Is there a gap in a qutrit chain with the moves 01 ↔ 10, 02 ↔ 20 and 12 ↔ 21?

Each site of an infinite chain has the states |0⟩, |1⟩, |2⟩, and H = Σhᵢ, where hᵢ acts on 2 consecutive sites as P₁ + 2P₂ + P₃ + P₄, with orthogonal projectors on
P₁: 2|01⟩ − |10⟩
P₂: |02⟩ − 3|20⟩
P₃: |12⟩ + 2|21⟩
P₄: the span of |11⟩, |22⟩
Bound Δ, the infimum of the positive spectrum over all finite defects and domain walls between zero-energy states.

All bounds are rounded outwards (lower ones down, upper ones up). The percentage after “at least” comes from the printed bounds, and is rounded down.

The moves conserve the counts N(1) and N(2). Up to period 3, the repeating pattern on which no term acts is 0.

Upper bounds. H maps a finite defect in such patterns only to other shapes and positions of it, and any positive level among these is at least Δ (z is the Bloch phase per step, tried at ±1). A search of hundreds of defects for low levels gave these examples:
- …000 2 000… only hops, in steps of 1. On it 5H = 10 − 3z − 3z⁻¹. At z = 1 this is 4/5.
- …000 1 000… only hops, in steps of 1. On it 5H = 5 − 2z − 2z⁻¹. At z = 1 this is 1/5.

On 3 sites, h₁+h₂ splits the strings on which it acts into connected classes:
001 010 100: [[4,−2,0], [−2,5,−2], [0,−2,1]]/5, eigenvalues 0, 3/5, 7/5
002 020 200: [[1,−3,0], [−3,10,−3], [0,−3,9]]/5, eigenvalues 0, 7/5, 13/5
011 101 110 (and 2 more with this spectrum): [[9,−2,0], [−2,5,−2], [0,−2,6]]/5, eigenvalues 3/5, 7/5, 2
012 021 102 120 201 210: [[5,2,−2,0,0,0], [2,5,0,0,−3,0], [−2,0,2,−3,0,0], [0,0,−3,10,0,2], [0,−3,0,0,13,−2], [0,0,0,2,−2,5]]/5, characteristic polynomial x(5x − 3)(5x − 7)(25x³ − 150x² + 271x − 134), eigenvalues 0, 3/5, 0.805, 7/5, 2.30, …
022 202 220: [[6,−3,0], [−3,10,−3], [0,−3,14]]/5, characteristic polynomial (x − 2)(25x² − 100x + 66), eigenvalues (10 − √34)/5, 2, (10 + √34)/5
111 (and 1 more with this spectrum): 2

Lower bounds. Let εₘ be the least nonzero level of m consecutive terms with open ends. Terms more than 1 apart commute, so their products are ≥ 0, and ‖h‖ ≤ 2. Squaring the block and adding its translates, as Knabe did, then gives Δ ≥ (mεₘ − 2)/(m − 1), which no length below makes positive. Gosset and Mozgunov's weights j(m + 1 − j) on the terms give (28/27)(ε₆ − 3/14) at m = 6. A semidefinite program also finds a γ for which H² − γH splits into positive m-term pieces and positive distant products, so Δ ≥ γ.
m | largest matrix | εₘ ≥ | in the class of | Gosset–Mozgunov | unknowns in the program | γ | seconds
2 | 6 | 3/5 | 001 | none | 5 | 0.199999 | 0.03
3 | 12 | 0.4343 | 0001 | none | – | not run | <0.01
4 | 30 | 0.3527 | 00001 | none | – | not run | 0.01
5 | 90 | 0.3071 | 000001 | 0.0233 | – | not run | 0.1
6 | 210 | 0.2792 | 0000001 | 0.0673 | – | not run | 0.1

A short certificate, checked exactly, is M = {h₁,h₂} + ΣᵢΣ_P aᵢ(P) g(P) Pᵢ ≥ 0, where h = Σg(P) P:
projector | g | a₁, a₂ | g − Σa
P₁, P₃, P₄ | 1 | 2/5, 2/5 | 1/5
P₂ | 2 | 1/2, 13/10 | 1/5
The anticommutators have total weight 1 at distance 1, as in H², and farther terms commute and have products ≥ 0. So the translates of M add up to at most H² − (1/5)H, and Δ ≥ 1/5. On each class of connected states on which a term acts, M is
001 010 100: [[8,−12,4], [−12,18,−6], [4,−6,2]]/25, eigenvalues 0 (×2), 28/25
002 020 200: [[13,−45,18], [−45,158,−69], [18,−69,45]]/50, eigenvalues 0, 13/50, 203/50
011 101 110 (and 2 more with this spectrum): [[58,−22,4], [−22,18,−16], [4,−16,22]]/25, eigenvalues 0, 28/25, 14/5
012 021 102 120 201 210: [[36,28,−16,12,−12,0], [28,37,−8,0,−63,12], [−16,−8,21,−51,0,−12], [12,0,−51,157,−8,48], [−12,−63,0,−8,205,−60], [0,12,−12,48,−60,36]]/50, characteristic polynomial x²(25x − 28)(625x³ − 5450x² + 11715x − 714), eigenvalues 0 (×2), 0.0628, 28/25, 3.60, 5.06
022 202 220: [[45,−51,18], [−51,94,−123], [18,−123,317]]/50, eigenvalues 0.0208, 1.58, 7.51
111 (and 1 more with this spectrum): 14/5

The certificate meets the last defect's level, so Δ = 1/5 exactly. The level ε₆ exceeds Δ by at least 39%.